Local energies of the spin-(½, 1) Heisenberg dimerized J₁–J₂ chain

Each cell n ∈ ℤ has spins aₙ and bₙ of lengths ½ and 1 (ħ = 1), and

H = Σₙ [−aₙ·bₙ + bₙ·aₙ₊₁ + 0.5 (aₙ·aₙ₊₁ + bₙ·bₙ₊₁)].

Bound the ground-state energy per cell, e, by Barta's inequality with Jastrow functions.

Bounds are rounded outwards (lower ones down, upper ones and ⟨H⟩ up). Gaps come from the printed bounds.

Turning a₁, b₁, a₃, b₃, … by π about z leaves no positive off-diagonal element. The ground state is then nonnegative, so for any ψ > 0, e is an average of the local energy Hψ/ψ per cell over configurations, and at least its minimum. For spins of length s and z component m, put ψ = φ Π √binomial(2s, s + m). A step from m to m ± 1 then contributes s ∓ m in place of a square root. A pattern lists the sites in the order a₁, b₁, a₂, … and repeats. In patterns, +, 0 and − are m = 1, 0 and −1.

For φ = 1 the local energy is 0.625 on ↑+, −1.375 on ↑0, −0.875 on ↑+↑0, −2.375 on ↑+↑−, −3.875 on ↑+↓− and −1.875 on ↑0↑−, and a search of all patterns finds nothing lower than −3.875.

For φ = Πₙ u^((bᶻₙ)²), lowering aᶻₙ and raising bᶻₙ multiplies φ by u^(2bᶻₙ + 1); lowering bᶻₙ and raising aᶻₙ₊₁, by u^(−2bᶻₙ + 1); lowering aᶻₙ and raising aᶻₙ₊₁, by 1; lowering bᶻₙ and raising bᶻₙ₊₁, by u^(−2bᶻₙ + 2bᶻₙ₊₁ + 2) (with the values before the move).

pattern | local energy | at u = 3/2
↑+ | 0.625 | 0.6250
↑0 | 0.125 − u − 0.5u² | −2.5000
↑− | 0.625 − 2u⁻¹ | −0.7083
↑+↑0 | −0.375 − 0.5u | −1.1250
↑+↓− | −1.875 − u⁻² − u⁻¹ | −2.9861
↑0↓0 | −0.375 − u − 0.5u² | −3.0000

Each piece of the local energy depends on at most three consecutive spins, so a configuration is a path through overlapping words, and the lowest is a cycle. The table shows a few, including the lowest from a search of them all, the pattern ↑0↓0, so e ≥ −3.

For φ = Πₙ u^(2 aᶻₙaᶻₙ₊₁) v^(2 bᶻₙaᶻₙ₊₁) w^(bᶻₙbᶻₙ₊₁), lowering aᶻₙ and raising bᶻₙ multiplies φ by u^(−2aᶻₙ₋₁ − 2aᶻₙ₊₁) v^(−2bᶻₙ₋₁ + 2aᶻₙ₊₁) w^(bᶻₙ₋₁ + bᶻₙ₊₁); lowering bᶻₙ and raising aᶻₙ₊₁, by u^(2aᶻₙ + 2aᶻₙ₊₂) v^(2bᶻₙ − 1) w^(−bᶻₙ₋₁ − bᶻₙ₊₁); lowering aᶻₙ and raising aᶻₙ₊₁, by u^(−2aᶻₙ₋₁ + 2aᶻₙ₊₂) v^(−2bᶻₙ₋₁ + 2bᶻₙ); lowering bᶻₙ and raising bᶻₙ₊₁, by v^(−2aᶻₙ₊₁ + 2aᶻₙ₊₂) w^(−bᶻₙ₋₁ + bᶻₙ − bᶻₙ₊₁ + bᶻₙ₊₂ − 1).

pattern | local energy | at u = 8/9, v = 7/9, w = 3/4
↑+ | 0.625 | 0.6250
↑0 | 0.125 − 0.5(u⁻²v⁻¹ + u⁻²v + w⁻¹) | −1.8475
↑− | 0.625 − u⁻²vw⁻² − u⁻²v³w⁻² | −2.1836
↑+↑0 | 0.125 − 0.5(u⁻²v⁻¹w² + w) | −0.7077
↑+↓− | −1.625 − v²w³ − u²vw² − 0.25u²v⁴ | −2.2982
↑0↓0 | −0.125 − 0.25(v⁻²w⁻¹ + v²w⁻¹ + u²) − u²v⁻¹ | −2.0911
↑0↑−↑− | −1/24 − (1/6)(u⁻²v⁻¹w⁻² + u⁻²v³w⁻²) − u⁻²vw⁻¹ − (1/3)u⁻²v³w⁻¹ | −2.2774
↑0↓0↓+ | 7/24 − 0.5v⁻² − (1/3)(v⁻¹w⁻¹ + v⁻¹) − (1/6)(w⁻¹ + vw⁻¹ + u²v⁻³w) | −2.1398
↓+↓+↓0↓0 | 0.25 − 0.25u⁻²v⁻¹w⁻¹ − 0.875u⁻²vw⁻¹ − 0.375(u⁻²v³w⁻¹ + w⁻¹) | −2.2386

With words of seven spins, the search finds no cycle below the pattern ↑+↓−, so e ≥ −2.2982.

A matrix-product state of bond dimension 32 gives e ≤ −2.009. Each row below optimizes one factor for every product of z components of its type and of even degree. Distances count places in the order above. The factors printed above were simplified, so a row of the same type can do better. A gap is the distance to −2.009 as a fraction of |e| ≈ 2.009.

products | factors | e ≥ | gap | some lowest patterns | ⟨H⟩ in ψ | time
one site | 1 | −2.991 | 49% | ↑+↓−, ↑0↓0 | −1.475 | 0.01 s
pairs, distance ≤ 1 | 3 | −2.426 | 21% | ↑+↓−, ↑0↓0, ↑−↓+ | −1.519 | 0.01 s
pairs, distance ≤ 2 | 5 | −2.236 | 11% | ↑+↓−, ↑0↓0, ↓+↓0 | −1.896 | 0.02 s
pairs, distance ≤ 3 | 7 | −2.157 | 7.4% | ↑+↓−, ↑0↓0, ↑+↑−↓−↓+ | −1.922 | 0.07 s
pairs, distance ≤ 4 | 9 | −2.154 | 7.2% | ↑+↓−, ↑0↓0, ↑+↑−↓−↓+ | −1.931 | 0.6 s
degree ≤ 4, distance ≤ 2 | 9 | −2.205 | 9.8% | ↑+↓−, ↑0↓0, ↑−↓+ | −1.898 | 0.05 s
degree ≤ 4, distance ≤ 3 | 19 | −2.116 | 5.3% | ↑+↓−, ↑0↓0, ↑+↑0↓−↑− | −1.930 | 0.3 s

So local energies and that state give −2.116 ≤ e ≤ −2.009. The lower bound comes from the optimized factors of the row “degree ≤ 4, distance ≤ 3”, by a separate certificate that is not printed. For comparison, locally translation-invariant density matrices on nine spins give e ≥ −2.057 (2 s), a gap of 0.048, which is 2.2 times narrower than the 0.107 of local energies. Altogether, with those density matrices, −2.057 ≤ e ≤ −2.009.